The hyperfine ground state of a copper complex with 22 nuclei

A spin 1/2, S₁, has H = Σ A S₁·I (model values, MHz) with 1 × ⁶³Cu (I = 3/2, A = 40), 1 × ³⁵Cl (I = 3/2, A = 30), 8 × ¹H (I = 1/2, A = 15), 4 × ³⁵Cl (I = 3/2, A = 5), 1 × ³⁵Cl (I = 3/2, A = 4), 4 × ³⁵Cl (I = 3/2, A = 1), 2 × ¹H (I = 1/2, A = −2) and 1 × ³⁵Cl (I = 3/2, A = −12). Bound the lowest energy E₀.

Bounds are rounded outwards (lower ones down, upper ones up), term by term in the sums for δ and for the coupled state. Errors come from the printed bounds.

E₀ is at least the sum of the minima of H's parts, and for spins a ≤ b a dot product lies between −a(b+1) and ab. Nucleus by nucleus, E₀ ≥ −40×(1/2)×(3/2 + 1) − 30×(1/2)×(3/2 + 1) − 8×15×(1/2)×(1/2 + 1) − 4×5×(1/2)×(3/2 + 1) − 4×(1/2)×(3/2 + 1) − 4×1×(1/2)×(3/2 + 1) − 2×2×(1/2)×(1/2) − 12×(1/2)×(3/2) = −222.5.

Call the groups' total spins S₂ to S₉. A star of bonds has no sign problem, so by Perron–Frobenius the ground state has each at its largest size, K = 3/2 for S₂, 3/2 for S₃, 8×1/2 = 4 for S₄, 4×3/2 = 6 for S₅, 3/2 for S₆, 4×3/2 = 6 for S₇, 2×1/2 = 1 for S₈ and 3/2 for S₉. Lieb–Mattis gives its total spin, S = |3/2 + 3/2 + 4 + 6 + 3/2 + 6 − 1 − 3/2 − 1/2| = 35/2. The collinear state gives E₀ ≤ −(1/2)×(40×3/2 + 30×3/2 + 15×4 + 5×6 + 4×3/2 + 1×6 + 2×1 + 12×3/2) = −113.5, and group by group E₀ ≥ −40×(1/2)×(3/2 + 1) − 30×(1/2)×(3/2 + 1) − 15×(1/2)×(4 + 1) − 5×(1/2)×(6 + 1) − 4×(1/2)×(3/2 + 1) − 1×(1/2)×(6 + 1) − 2×(1/2)×1 − 12×(1/2)×(3/2) = −161.

Slice the couplings into nested layers, each with one coupling to a sum of spins S(…):
  10 S₁·S₂ ≥ −10×(1/2)×(3/2 + 1) = −12.5
  15 S₁·S(2,3) ≥ −15×(1/2)×(3 + 1) = −30
  10 S₁·S(2,3,4) ≥ −10×(1/2)×(7 + 1) = −40
  S₁·S(2,3,4,5) ≥ −1×(1/2)×(13 + 1) = −7
  3 S₁·S(2…6) ≥ −3×(1/2)×(29/2 + 1) = −23.25
  S₁·S(2…7) ≥ −1×(1/2)×(41/2 + 1) = −10.75
  −2 S₁·S₈ ≥ −2×(1/2)×1 = −1
  −12 S₁·S₉ ≥ −12×(1/2)×(3/2) = −9
So E₀ ≥ −133.5.

The negative couplings give at least −10, and the positive ones can be treated better. For spin 1/2 and A > 0 the ground state has every group up and the central spin down, mixed with single flip-flops. Its energy is −ΣAK/2 − δ, where the secular equation reads δ = Σ A²K/(2ΣAK + 2δ − A). Here 2ΣAK = 414 and A²K = 40²×3/2 = 2400, 30²×3/2 = 1350, 15²×4 = 900, 5²×6 = 150, 4²×3/2 = 24, 1²×6 = 6. The right side falls with δ, so upper and lower bounds alternate, starting from half the largest A:
  δ ≤ 20 gives δ ≥ 2400/414 + 1350/424 + 900/439 + 150/449 + 24/450 + 6/453 ≥ 5.79 + 3.18 + 2.05 + 0.33 + 0.05 + 0.01 = 11.41
  δ ≥ 11.41 gives δ ≤ 2400/396.82 + 1350/406.82 + 900/421.82 + 150/431.82 + 24/432.82 + 6/435.82 ≤ 6.05 + 3.32 + 2.14 + 0.35 + 0.06 + 0.02 = 11.94
  δ ≤ 11.94 gives δ ≥ 2400/397.88 + 1350/407.88 + 900/422.88 + 150/432.88 + 24/433.88 + 6/436.88 ≥ 6.031 + 3.309 + 2.128 + 0.346 + 0.055 + 0.013 = 11.882
  δ ≥ 11.882 gives δ ≤ 2400/397.764 + 1350/407.764 + 900/422.764 + 150/432.764 + 24/433.764 + 6/436.764 ≤ 6.034 + 3.311 + 2.129 + 0.347 + 0.056 + 0.014 = 11.891
So E₀ ≥ −10 − (414/4 + 11.891) = −125.391.

From above, couple spins of sizes a and b to c (a ⊗ b → c), step by step. In a coupled state Sᵢ acts as gᵢS(X) (projection theorem), with g = 1 at first. Joining X to Y adds the energy G times the product S(X)·S(Y), where G = Σ A gᵢgⱼ over the bonds between them:
  Align S(2,3,4) to 7: g = 3/14 for spin 3/2 and 4/7 for spin 4.
  S₁ with S(2,3,4), 1/2 ⊗ 7 → 13/2: product (48.75 − 0.75 − 56)/2 = −4, G = 40×(3/14) + 30×(3/14) + 15×(4/7) = 165/7, energy −660/7; g scales by (0.75 − 4)/48.75 = −1/15 and 16/15.
  S(1,2,3,4) with S₅, 13/2 ⊗ 6 → 25/2: product (168.75 − 48.75 − 42)/2 = 39, G = 5×(−1/15) = −1/3, energy −13; g scales by (48.75 + 39)/168.75 = 13/25 and 12/25.
  S(1…5) with S₉, 25/2 ⊗ 3/2 → 11: product (132 − 168.75 − 3.75)/2 = −20.25, G = −12×(−13/375) = 0.416, energy −8.424; g scales by (168.75 − 20.25)/132 = 9/8 and −1/8.
  S(1…5,9) with S₆, 11 ⊗ 3/2 → 25/2: product (168.75 − 132 − 3.75)/2 = 16.5, G = 4×(−39/1000) = −0.156, energy −2.574; g scales by (132 + 16.5)/168.75 = 22/25 and 3/25.
  S(1…6,9) with S₈, 25/2 ⊗ 1 → 23/2: product (143.75 − 168.75 − 2)/2 = −13.5, G = −2×(−429/12500) = 429/6250, energy < −0.926; g scales by (168.75 − 13.5)/143.75 = 27/25 and −2/25.
  S(1…6,8,9) with S₇, 23/2 ⊗ 6 → 35/2: product (323.75 − 143.75 − 42)/2 = 69, G = 1×(−11583/312500) < −0.03706, energy < −2.557.
So E₀ ≤ −660/7 − 13 − 8.424 − 2.574 − 0.926 − 2.557 < −121.76, with S = 35/2.

Diagonalizing 2176 states certifies −125.06 ≤ E₀ ≤ −125.05 MHz. Measured from the upper end, and relative to the 11.55 that it gains below the collinear state, the errors are 844% for nuclei, 311% for groups, 73% for layers, 3.0% for δ and 28% for the coupled state. At total Sᶻ = 35/2, ⟨Sᶻ⟩ ≈ −0.440 for S₁, 1.439 for S₂, 1.453 for S₃, 3.928 for S₄, 5.958 for S₅, 1.491 for S₆, 5.994 for S₇, −0.939 for S₈ and −1.383 for S₉, which add up to it apart from rounding.